Flux 0 or π in the Hubbard model on the sawtooth chain

Spin-½ electrons move on an infinite one-dimensional lattice with sites A and B in each cell. Each cell's bonds, with the far end's cell offset in brackets, are of two types:
  α (base): A–A(1)
  β (teeth): A–B, B–A(1)
Coordination numbers are 4 for A, and 2 for B.

  H = −Σ_bonds t T_ij + Σ_sites U d_i,

with T_ij = Σ_σ (c†_iσ c_jσ + h.c.), n_i = n_i↑ + n_i↓ and d_i = n_i↑ n_i↓. Here t = 1 and U = 4. In a second model t has the opposite sign on A–A(1), in every cell. Which has the lower ground-state energy per site e, at n = 1/4, 1/2, 1, 5/4 and 3/2 electrons per site?

Bounds are rounded outwards (lower ones down, upper ones up), and a tiny safety margin can shift even round values. Gaps come from the printed numbers.

Only the product of signs around a ring matters. The mean diagonal element of the k-th power of the matrix −t_ij sums closed walks of k steps. For k = 2 to 5 it is 3, −3, 17 and −35 in the first model, and 3, 3, 17 and 35 in the second, so rings of three sites tell them apart.

Lower bounds come from Anderson's argument. In a symmetry-averaged state equivalent terms have equal means, so one cell of H − μ Σ n_i has the same mean as any cluster operator h with the same total coefficient for each type of term. That mean is at least the lowest level of h over all particle numbers. In the second model the symmetries may change signs of c, so within a type a hopping on a reversed bond counts with a minus sign. The coefficients are optimized on the sites A0 B0 A1 B1, and then on A0 B0 A1 B1 A2 B2 A3, there with T_ij and S_i·S_j allowed on further pairs (S_i the spin at i), in 1 s a point. Sites are named by position, so B1 is site B of cell 1. Upper bounds are from matrix-product states of bond dimension up to 56. The gap between the two is given relative to the energy that the upper bound gains over uncorrelated sites, filled at random so as to minimize just the on-site terms.

For the first model at n = 1, with sites numbered from 1 as listed, the coefficients on four sites, at μ = 2.59, round to
  h = −T_13 − 0.86 T_12 − 0.97 T_23 − 0.17 T_34 + 1.88 d_1 + 2.12 d_3 + 4.02 d_2 − 0.02 d_4 − 1.28 n_1 − 1.31 n_3 − 2.61 n_2 + 0.02 n_4.
With 0, 1, 2, … electrons the lowest levels are about 0.00, −3.76, −6.67, −6.948, −6.947, −6.944, −6.18, −4.50, −2.36. The proved minimum gives e ≥ [−6.9480 + 2.59 × 2]/2 = −0.8840. A separate certificate, not shown, has less rounded coefficients, and its own minimum over all particle numbers gives −0.8836.

For the second, the coefficients on four sites, at μ = 1.41, round to
  h = T_13 − 0.86 T_12 − 0.97 T_23 − 0.17 T_34 + 1.88 d_1 + 2.12 d_3 + 4.02 d_2 − 0.02 d_4 − 0.6 n_1 − 0.81 n_3 − 1.41 n_2.
The levels are about 0.00, −2.14, −3.82, −4.584, −4.587, −4.588, −4.31, −1.40, 2.36. The proved minimum gives e ≥ [−4.5880 + 1.41 × 2]/2 = −0.8840. A separate certificate with less rounded coefficients gives −0.8836.

The table's other lower bounds, including all those on 7 sites, come from separate certificates that are not shown. Unless stated otherwise, what follows uses the better lower bound in each row.
n | model | lower bound, 4 sites | lower bound, 7 sites | upper bound | uncorrelated sites | gap
1/4 | first | −0.8091 | −0.7616 | −0.7160 | 0 | 6.4%
1/4 | second | −0.5001 | −0.4457 | −0.4344 | 0 | 2.6%
1/2 | first | −1.3986 | −1.1464 | −1.0906 | 0 | 5.1%
1/2 | second | −0.8091 | −0.7586 | −0.7565 | 0 | 0.28%
1 | first | −0.8836 | −0.7323 | −0.7169 | 0 | 2.1%
1 | second | −0.8836 | −0.7322 | −0.7169 | 0 | 2.1%
5/4 | first | 0.0134 | 0.1257 | 0.1526 | 1.0000 | 3.2%
5/4 | second | −0.3069 | −0.1243 | −0.0902 | 1.0000 | 3.1%
3/2 | first | 1.1909 | 1.2414 | 1.2435 | 2.0000 | 0.28%
3/2 | second | 0.6014 | 0.8536 | 0.9094 | 2.0000 | 5.1%

The second energy minus the first lies, at
  n = 1/4: between −0.4457 + 0.7160 = 0.2703 and −0.4344 + 0.7616 = 0.3272, so the first model is lower.
  n = 1/2: between −0.7586 + 1.0906 = 0.332 and −0.7565 + 1.1464 = 0.3899, so the first model is lower.
  n = 1: between −0.7322 + 0.7169 = −0.0153 and −0.7169 + 0.7323 = 0.0154, so these bounds do not decide. The energies are in fact equal: up to signs of c the second model reverses every t, and so does particle–hole conjugation.
  n = 5/4: between −0.1243 − 0.1526 = −0.2769 and −0.0902 − 0.1257 = −0.2159, so the second model is lower.
  n = 3/2: between 0.8536 − 1.2435 = −0.3899 and 0.9094 − 1.2414 = −0.332, so the second model is lower.
The 4-site bounds already decide n = 1/4, 1/2, 5/4 and 3/2. By continuity the two energies cross between n = 1/2 and 5/4.